Delsarte–Yudin bounds for 35 particles on a circle with the flat-topped repulsion exp(−(r/1.2)³)

N = 35 classical particles lie on the unit circle in ℝ², and r is the chord between two. The energy E sums exp(−(r/1.2)³) over all 595 pairs, and E₀ is its minimum. Particles may coincide.

Bounds are rounded outwards (lower ones down, upper ones up). Gaps and the slack on the trial come from the printed bounds, and shares of the slack are rounded so that they add up.

Write exp(−(r/1.2)³) as f(t), with t = x·y = 1 − r²/2. For a pair at the angle θ put P_k(t) = cos kθ. By the addition theorem, each structure factor S_k = 1 + (2/35) Σ_pairs P_k(t) is a sum of squares. For h = Σ c_k P_k,
E = 612.5 c₀ − 17.5 h(1) + Σ_pairs (f − h) + 17.5 Σ_(k≥1) c_k S_k,
so E₀ ≥ 612.5 c₀ − 17.5 h(1) if h ≤ f and c₁, c₂, … ≥ 0. Numerically f = 0.375 + 0.512 P₁ + 0.158 P₂ − 0.00496 P₃ − 0.0244 P₄ − 0.0108 P₅ − 0.00297 P₆ + … The negative P₃ term rules out h = f.

Linear programs find h, and interval arithmetic proves h ≤ f. The dual optimum (uncertified) gives a particle w partners at each contact point t, and its first negative S_k shows the least degree worth trying next.
degree | t (w) with w ≥ 0.01 | f(t) | lower bound | next S_k ≤ −0.002 (k ≤ 35) | seconds
1 | −0.029 (34) | 0.181 | 107.6 | S₂ = −33 | 0.05
2 | −1 (9.2), 0.051 (17.5), 1 (7.3) | 0.01, 0.22, 1 | 196.575 | S₃ = −3.6 | 0.01
3 | −1 (8.8), 0 (17.5), 1 (7.8) | 0.01, 0.195, 1 | 196.714 | – | 0.04

The best of 300 descents puts the particles on 4 sites, to within r = 0.02: 3 sites holding 9 and 1 site holding 8. Pairs of sites lie at t = −1 (×1), −0.998 (×1), −0.029 (×2), 0.029 (×2). Its S_k start 0.0065, 0.027, 0.19, 35, 0.073, 0.015. Its verified energy gives 196.714 ≤ E₀ ≤ 196.916. Random positions average 222.98, so the correlation energy (the amount that the upper bound saves) is 26.06. Relative to the correlation energy, the gap is 343% at degree 1, 1.3% at 2 and 0.78% at 3.

A short certificate is exactly
h = 0.34969 + 0.4908 P₁ + 0.1551 P₂ + 0.0043 P₃,
with h ≤ f proved on 20 subintervals. It has h(1) = 0.99989 against f(1) = 1, so E₀ ≥ 196.687. Its slack on the trial is 0.229. From unrounded values, the S_k supply 62.7% of that, including S₁ (24.6%), S₂ (31.9%) and S₃ (6.2%). The table shares out the rest, assigning the trial's pairs to the nearest local minimum of f − h.
t | P₁, P₂, P₃ | f | h | pairs | share of slack
−1 | −1, 1, −1 | 0.00976 | 0.00969 | 153 | 12.0%
0.0004 | 0.0004, −1, −0.001 | 0.19479 | 0.19478 | 306 | 18.7%
1 | 1, 1, 1 | 1.00000 | 0.99989 | 136 | 6.6%

The same h gives E₀ ≥ 0.174845N² − 0.499945N for every N.
N | lower | trial's sites × occupancy | upper
33 | 173.908 | 1×9 + 3×8 | 174.147
34 | 185.122 | 2×9 + 2×8 | 185.409
35 | 196.687 | 3×9 + 1×8 | 196.916
36 | 208.6011 | 4×9 | 208.6305
37 | 220.864 | 1×10 + 3×9 | 221.110

Must particles come close? If all pairs have r ≥ r₀, h ≤ f is only needed there, and degree 35 gives E ≥ 196.765 for r₀ = 0.02 and E ≥ 197.027 for r₀ = 0.05. The last exceeds the upper bound, so every ground state has a pair with r < 0.05.